The Hartree–Fock weight in FNS, from energy moments

FNS lies in the yz plane, with z pointing from N to S and F on the +y side. It has F–N = 1.41 Å, N–S = 1.56 Å and ∠FNS = 112°. Ĥ is the Coulomb Hamiltonian of 8 electrons (24 more are frozen) in 8 orbitals: 11a′² 12a′² 3a″² 13a′² of Hartree–Fock (RHF) in cc-pVDZ, and the span of their 4 most occupied MP2 natural virtuals. Its rounded integrals define a finite-basis problem, not the continuum one. Energies are in mEh, with totals counted from E(RHF) = −551.275 Eh. The Fock levels are 11a′ −682 (41% on S), 12a′ −540 (49% on N), 3a″ −484 (49% on S), 13a′ −405 (84% on S), 4a″ 45, 14a′ 332 (55% on N), 15a′ 380 (58% on S) and 16a′ 896. Percentages are uncertified weights of orbitals on atoms and, below, of vectors in excitations i → a of the RHF determinant (only the largest are listed).

ψ is the lowest of 924 ¹A′ states (in Cs), with energy E₀. Bound w = |⟨Φ|ψ⟩|², for the RHF determinant Φ, from its Lanczos coefficients a_k (diagonal) and b_k, which encode its energy moments, and a sharp floor under the second level. Bounds are rounded outwards. Widths are taken from the printed bounds; other table entries, intermediate steps and diagnostics use unrounded values.

As exceptions, (V/D)², the share of the variance and the share of the slack come from the printed numbers.

The second ¹A′ level (58% 3a″ → 4a″), rounded down, is β = 211. A verified Cholesky factorization of Ĥ − β plus a rank-one term proves that only ψ lies below it (this step needs the whole matrix, and is not timed below). So w is Φ's whole weight below 211. These are the heaviest excitations in ψ, each with the norm V and mean energy D of its part of ĤΦ, and the first-order weight (V/D)² (all uncertified):
excitation | coupling V | energy D | (V/D)² | weight in ψ
3a″² → 4a″² | 131 | 516 | 0.064 | 0.033
12a′ 3a″ → 4a″ 15a′ | 112 | 997 | 0.013 | 0.0052
3a″ 13a′ → 4a″ 14a′ | 76 | 840 | 0.0082 | 0.0042
11a′ 3a″ → 4a″ 15a′ | 108 | 1188 | 0.0083 | 0.0033
11a′² → 14a′² | 87 | 1389 | 0.0039 | 0.0031

Their V² make up 43% of the variance, b₁² = 356.30². With a₁ = 0, Cantelli's inequality gives w ≥ 211²/(211² + 356.30²) ≈ 0.259. Next, a₂ = 1603.84, so the Ritz values are 801.92 ∓ √(801.92² + 356.30²) = −75.59 and 1679.43. As E₀ is below the first, averaging (Ĥ − 1679.43)² in Φ gives w ≤ (356.30² + 1679.43²)/1755.02² ≈ 0.957 (Gauss). For the other side, the pivots of the Lanczos matrix minus β start from d₁ = −211, with d₂ = 1603.84 − 211 + 356.30²/211 = 1994.5. Closing the chain with a* = β + b₂²/d₂ = 211 + 749.59²/1994.5 = 492.7 makes β an eigenvalue, with the levels −145.9, 211 and 2031.5 (Gauss–Radau) and the lowest eigenvector (1, −0.4096, 0.4807). No spectrum with these moments has less weight below β (Chebyshev–Markov–Stieltjes), so w ≥ 1/(1 + 0.4096² + 0.4807²) ≈ 0.714.

Repeating this for 10 steps (3 ms to find a_k and b_k), the lowest levels also enclose E₀ (Lehmann, Ritz). The last column uses the uncertified w = 0.91880:
k | a_k | b_k | d_k | a* | E₀ ≥ | E₀ ≤ | w ≥ | w ≤ | width/(1 − w)
1 | 0 | 356 | −211 | −391 | −601.7 | 0 | 0.259 | 1 | 9.1
2 | 1604 | 750 | 1994 | 493 | −146.0 | −75.5 | 0.714 | 0.957 | 3.0
3 | 2423 | 1267 | 1931 | 1043 | −104.9 | −86.5 | 0.853 | 0.940 | 1.1
4 | 2845 | 1497 | 1803 | 1454 | −96.8 | −90.1 | 0.892 | 0.931 | 0.48
5 | 3300 | 1569 | 1846 | 1544 | −94.3 | −91.6 | 0.906 | 0.925 | 0.23
6 | 3373 | 1528 | 1828 | 1489 | −93.28 | −92.29 | 0.9132 | 0.9213 | 0.10
7 | 3411 | 1416 | 1923 | 1255 | −92.88 | −92.53 | 0.9165 | 0.9197 | 0.039
8 | 3362 | 1491 | 2108 | 1266 | −92.73 | −92.60 | 0.9179 | 0.9192 | 0.016
9 | 3047 | 1344 | 1781 | 1225 | −92.672 | −92.634 | 0.91851 | 0.91896 | 0.0055
10 | 2813 | 1196 | 1588 | 1111 | −92.656 | −92.643 | 0.91870 | 0.91887 | 0.0021

At k = 3, 76% of the slack is in the lower bound, whose spectrum puts 0.10 at 211. The true second level has 7.1×10⁻⁶, and the heaviest excited levels have 0.0099 at 399 (43% 3a″² → 4a″²), 0.0082 at 436 (55% 12a′² → 4a″²) and 0.0032 at 1175 (5.9% 11a′ 12a′ → 14a′ 15a′), uncertified. Lowering β to 59 or −32 would leave w ≥ 0.686 or 0.258. Knowing E₀ = −92.65 would give Eckart's w ≥ 211/303.65 ≈ 0.694, and Gordon's w ≤ 1/(1 + (92.65/356.30)²) ≈ 0.937, and then [0.886, 0.926] at k = 2, [0.908, 0.922] at k = 3 and [0.9149, 0.9197] at k = 4.